Spin conditions in density-matrix bounds: PO₂ with P–O at 2.5 Å, (7e, 7o)

The model geometry is C2v, with these bond lengths in Å: each P–O 1.48. Angle: O1–P–O2 134°. From there P–O1 and P–O2 are set to 2.5 Å, the pieces moving rigidly. H is the Coulomb Hamiltonian of 7 electrons in the 7 natural orbitals of a ²A₂ CASSCF/cc-pVDZ solution, with 12 inner orbitals (6 a₁, 1 a₂, 2 b₁, 3 b₂) kept full. This finite model is defined by its integrals in double precision, and its lower bounds say nothing about the continuum.

Orbitals (C2v labels; main atomic weights):
1 (b₂): σ(P–O); O 2p 60%, P 3p 40%
2 (a₁): mixed; O 2p 54%, P 3p 46%
3 (a₁), 4 (b₂): nonbonding; O 2p 100%
5 (b₁): P 3pπ
6 (a₁): mixed; P 3p 54%, O 2p 45%
7 (b₂): σ*(P–O); P 3p 59%, O 2p 40%

The determinant Φ with occupations |1022200⟩ and unpaired spins up lies at −489.7979 hartree. E is H's lowest doublet eigenvalue, in millihartree (mEh) from there, and −E will be called the correlation energy. How much does each way of imposing the spin tighten the lower bound, and can the bounds order the doublet and the quartet of this H?

Energy bounds are rounded outwards (lower ones down, upper ones up). The gaps and percentages that follow come from the printed numbers.

⟨H⟩ is linear in the one- and two-electron density matrices (the moments), so its minimum under conditions that every state obeys is a lower bound, here certified in interval arithmetic. The minimizing moments are called the optimum. With annihilators a, occupations n = a†a and their total N, ⟨B†B⟩ ≥ 0 for any linear combination B of monomials aa (D), a†a† (Q) or a†a (G). For aaa (T1) or a†aa (T2), the three-electron terms cancel in ⟨B†B + BB†⟩ ≥ 0. T2′ is ⟨B†B + CC†⟩ ≥ 0, where C is of type a†aa and B adds single annihilators to it.

Full CI (182 ²A₂ functions) gives a state Ψ with the leading weights |2211100⟩ 0.437, |2111110⟩ 0.157, |1111111⟩ 0.103, |2011120⟩ 0.095, |1211101⟩ 0.077, |0211102⟩ 0.039 and occupations 1.606, 1.411, 1.000, 1.000, 1.000, 0.592, 0.391. By symmetry Φ has no weight in it, so the correlation energy here includes a change of configuration. Another doublet lies only about 12 mEh higher, so an optimum may resemble a mixture of states more than Ψ. Ψ proves E ≤ −498.774 and is numerically exact, so a lower bound's gap to that is its own slack. The lowest quartet (⁴A₂, led by |2211100⟩ 0.360, |2111110⟩ 0.231) is at most −490.465 and the lowest sextet (⁶A₂, led by |2111110⟩ 0.578, |1111111⟩ 0.150) is at most −468.5.

With only ⟨X(N − 7)⟩ = 0, for X = 1 or a†a, every spin is admitted. ⟨X(S_z − 1/2)⟩ = 0 admits every S ≥ 1/2. ⟨S²⟩ = 3/4 can also be put on spin-averaged moments. One can also fix ⟨S²⟩ together with any S_z of the doublet. In the top component, S_z = 1/2, which is Ψ's and has 4 ↑ and 3 ↓ electrons, ⟨S₋S₊⟩ = 3/4 − 1/2×3/2 = 0, so ⟨XS₊⟩ = 0 as well.

Lower bounds on E, with gaps over the correlation energy:
imposed | moments | DQG | DQG+T1 | DQG+T1+T2′ | seconds | ⟨S²⟩ at DQG
no spin | 239 | −520.7 (4.4%) | −508.93 (2.0%) | −501.46 (0.54%) | 0.05/0.1/0.6 | 0.49
S², averaged | 239 | −520.7 (4.4%) | −508.90 (2.0%) | −501.46 (0.54%) | 0.05/0.1/0.6 | 0.75
S_z = 1/2 alone | 585 | −518.27 (3.9%) | −506.32 (1.5%) | −500.86 (0.42%) | 0.2/0.3/2.4 | 1.14
S², S_z = 1/2, S₊ | 585 | −517.43 (3.7%) | −504.65 (1.2%) | −500.712 (0.39%) | 0.2/0.4/2.5 | 0.75

The top component closes 15% of the averaged DQG gap.

With S_z = 1/2 alone, the DQG optimum breaks ⟨XS₊⟩ = 0 for X = a†₃↓a₃↑.
term of XS₊ | Ψ | that optimum
a†₁↑a†₃↓a₃↑a₁↓ | −0.021 | −0.033
a†₂↑a†₃↓a₃↑a₂↓ | −0.032 | −0.003
n₃↓ − n₃↑n₃↓ | 0.214 | 0.314
a†₃↓a†₄↑a₄↓a₃↑ | 0.165 | 0.237
a†₃↓a†₅↑a₅↓a₃↑ | −0.273 | −0.250
a†₃↓a†₆↑a₆↓a₃↑ | −0.030 | 0.013
a†₃↓a†₇↑a₇↓a₃↑ | −0.022 | −0.024
sum | 0.001 (0 before rounding) | 0.254

Even in the top component, the DQG optimum violates T1, for example on orbitals 1 [σ(P–O)], 3 [nonbonding], 6 [mixed] and 7 [σ*(P–O)]. Take B₁ = a₇↓a₃↓a₁↓ and B₂ = a₇↓a₆↓a₁↓ (braces are anticommutators).
rounded mean of | Ψ | DQG
{B₁†, B₁} = n₁↓n₃↓n₇↓ + (1−n₁↓)(1−n₃↓)(1−n₇↓) = 1 − n₁↓ − n₃↓ − n₇↓ + n₁↓n₃↓ + n₁↓n₇↓ + n₃↓n₇↓ | 0.052 | 0.016
{B₂†, B₂} = n₁↓n₆↓n₇↓ + (1−n₁↓)(1−n₆↓)(1−n₇↓) | 0.049 | −0.007
{B₁†, B₂} = [n₁↓n₇↓ − (1−n₁↓)(1−n₇↓)]a†₃↓a₆↓ = −(1 − n₁↓ − n₇↓)a†₃↓a₆↓ | 0.012 | 0.030
The last column's −0.007 for B₂ is already impossible, and the cross term makes it worse. For B = B₁ − B₂, ⟨B†B + BB†⟩ = 0.016 − 0.007 − 2×0.030 = −0.051, against 0.077 in Ψ. Alone, this 2×2 block gives E ≥ −517.38, closing 0.3% of the gap.

There too, the DQG optimum violates T2, for example on orbitals 2 [mixed], 3 [nonbonding], 5 [P 3pπ] and 6 [mixed]. Take B₁ = a†₂↑a₅↑a₃↓ and B₂ = a†₆↓a₅↓a₃↓.
rounded mean of | Ψ | DQG
{B₁†, B₁} = (1−n₂↑)n₃↓n₅↑ + n₂↑(1−n₃↓)(1−n₅↑) = n₂↑ − n₂↑n₃↓ − n₂↑n₅↑ + n₃↓n₅↑ | 0.486 | 0.396
{B₂†, B₂} = n₃↓n₅↓(1−n₆↓) + (1−n₃↓)(1−n₅↓)n₆↓ | 0.117 | 0.021
{B₁†, B₂} = [n₃↓ + (1−n₃↓)]a†₅↑a†₆↓a₅↓a₂↑ = a†₅↑a†₆↓a₅↓a₂↑ | 0.184 | 0.146
In the last column the cross term's size exceeds the Cauchy–Schwarz limit √(0.396×0.021) = 0.091. For B = B₁ − 2B₂, ⟨B†B + BB†⟩ = 0.396 + 4×0.021 − 4×0.146 = −0.104, against 0.218 in Ψ. Alone, this 2×2 block gains next to nothing.

With averaged moments, the DQG optimum violates T1, for example on orbitals 1 [σ(P–O)], 6 [mixed] and 7 [σ*(P–O)]. For B = a₇↑a₆↑a₁↓, {B†, B} = n₁↓n₆↑n₇↑ + (1−n₁↓)(1−n₆↑)(1−n₇↑) = 1 − n₁↓ − n₆↑ − n₇↑ + n₁↓n₆↑ + n₁↓n₇↑ + n₆↑n₇↑ has the mean 0.025 in the averaged Ψ, but −0.015 in that optimum.

The quartet is bounded with averaged moments and ⟨S²⟩ = 15/4. With the top component's bounds and the two trial energies, that encloses its height above the doublet.
conditions | quartet ≥ | at least | at most
DQG | −518.9 | −518.9 − (−498.774) = −20.126 | −490.465 − (−517.43) = 26.965
DQG+T1 | −500.70 | −500.70 − (−498.774) = −1.926 | −490.465 − (−504.65) = 14.185
DQG+T1+T2′ | −494.66 | −494.66 − (−498.774) = 4.114 | −490.465 − (−500.712) = 10.247
DQG+T1+T2′ proves that the doublet is the lower of the two in these orbitals, and the last rung pins the splitting to a width of 6.133, or 74% of the trial energies' difference.